Necessary and sufficient conditions for the well 1/(r(1 + r²)) to bind in two dimensions

In the continuum in two dimensions, H = −∇² − g v(r) (ħ = 1, mass ½), with v(r) = 1/(r(1 + r²)). For angular momenta m = 1, 2, 4, 5, 6, 7 and 10, bound the coupling at which the first bound state appears.

Bounds and their coefficients are rounded outwards (lower bounds down, sufficient couplings up). The table of lower bounds and the errors come from the printed numbers.

With t = ln r and λ = m, a sector binds exactly when some w(t), which stands for the radial function, has ∫(w′² + λ²w²) dt < g∫q w² dt, where q = r²v. Hölder's inequality and the sharp Sobolev inequality on the line then require g^p I(p) ≥ C(2λ)^(2p−1), with I(p) = ∫q^p dt and C = p^p Γ(p)²/((p − 1)^(p−1) Γ(2p)) (Glaser–Martin–Grosse–Thirring). p = 1 is Bargmann's condition.

I(1) = ∫ 1/(1 + r²) dr = π/2 ≈ 1.57080, so g ≥ 1.2732λ
I(5/4) = ∫ r^(1/4)/(1 + r²)^(5/4) dr ≈ 1.13517, so g ≥ 2.3297λ^(6/5)
I(3/2) = ∫ √r/(1 + r²)^(3/2) dr ≈ 0.847213, so g ≥ 2.8522λ^(4/3)
I(2) = ∫ r/(1 + r²)² dr = 1/2 = 0.5, so g ≥ 3.2659λ^(3/2)
I(3) = ∫ r²/(1 + r²)³ dr = π/16 ≈ 0.196350, so g ≥ 3.3222λ^(5/3)
I(4) = ∫ r³/(1 + r²)⁴ dr = 1/12 ≈ 0.0833333, so g ≥ 3.1936λ^(7/4)
I(6) = ∫ r⁵/(1 + r²)⁶ dr = 1/60 ≈ 0.0166667, so g ≥ 2.9520λ^(11/6)
p → ∞ is Hardy's bound. q peaks at r ≈ 1.00, where dq/dr = −(1 + r)(r − 1)/(1 + r²)² vanishes, and q ≤ 0.5 gives g ≥ 2λ².

The resulting lower bounds on g are:
m | p = 1 | 5/4 | 3/2 | 2 | 3 | 4 | 6 | ∞
1 | 1.27 | 2.32 | 2.85 | 3.265 | 3.322 | 3.19 | 2.95 | 2.00
2 | 2.54 | 5.35 | 7.18 | 9.23 | 10.54 | 10.741 | 10.51 | 8.00
4 | 5.09 | 12.2 | 18.1 | 26.1 | 33.4 | 36.1 | 37.488 | 32.0
5 | 6.36 | 16.0 | 24.3 | 36.5 | 48.5 | 53.3 | 56.43 | 50.0
6 | 7.63 | 20.0 | 31.0 | 47.9 | 65.8 | 73.4 | 78.8 | 72.0
7 | 8.91 | 24.0 | 38.1 | 60.4 | 85.0 | 96.2 | 104.5 | 98.0
10 | 12.7 | 36.9 | 61.4 | 103 | 154 | 179 | 201 | 200

Any trial w gives a sufficient coupling, the left side's integral over the right's. Calogero's has a kink at r = R, and the Sobolev optimizers are smooth.
m = 1: min(r/R, R/r) with R = 1 gives 2/0.42920, or 4.66. sech²(ln(r)/2) gives (16/5)/0.949852, or 3.369.
m = 2: min(r/R, R/r)² with R = 1 gives 4/0.23746, or 16.9. sech³(2 ln(r)/3) gives (256/35)/0.6807995, or 10.74368.
m = 4: min(r/R, R/r)⁴ with R = 1 gives 8/0.12318, or 65.0. sech⁵(4 ln(r)/5) gives (4096/231)/0.471520, or 37.606.
m = 5: min(r/R, R/r)⁵ with R = 1 gives 10/0.099045, or 101.0. sech⁸(5 ln(r)/8) gives (65536/2431)/0.473036, or 56.991.
m = 6: min(r/R, R/r)⁶ with R = 1 gives 12/0.082773, or 145.0. sech⁸(3 ln(r)/4) gives (393216/12155)/0.402362, or 80.401.
m = 7: min(r/R, R/r)⁷ with R = 1 gives 14/0.071073, or 197. sech⁸(7 ln(r)/8) gives (458752/12155)/0.349433, or 108.01.
m = 10: min(r/R, R/r)¹⁰ with R = 1.1 gives 20/0.049653, or 403. sech⁸(5 ln(r)/4) gives (131072/2431)/0.249460, or 216.2.

A validated node count gives the true thresholds, and relative errors are measured from the middle of its interval. The table has them for the better upper bound and for the best finite p above. Its last columns share out the latter's loss, unless that is negligible, between the two inequalities, in the true state (uncertified).
m | between | upper bound's error | p | its error | Hölder's share | Sobolev's
1 | 3.3493 and 3.3494 | 0.59% | 3 | 0.82% | 60% | 40%
2 | 10.743390 and 10.743391 | 0.0027% | 4 | 0.022% | – | –
4 | 37.5558 and 37.5559 | 0.13% | 6 | 0.18% | 57% | 43%
5 | 56.9661 and 56.9662 | 0.044% | 6 | 0.94% | 55% | 45%
6 | 80.3774 and 80.3775 | 0.029% | 6 | 2.0% | 55% | 45%
7 | 107.789 and 107.790 | 0.20% | 6 | 3.1% | 54% | 46%
10 | 214.02 and 214.03 | 1.0% | 6 | 6.1% | 54% | 46%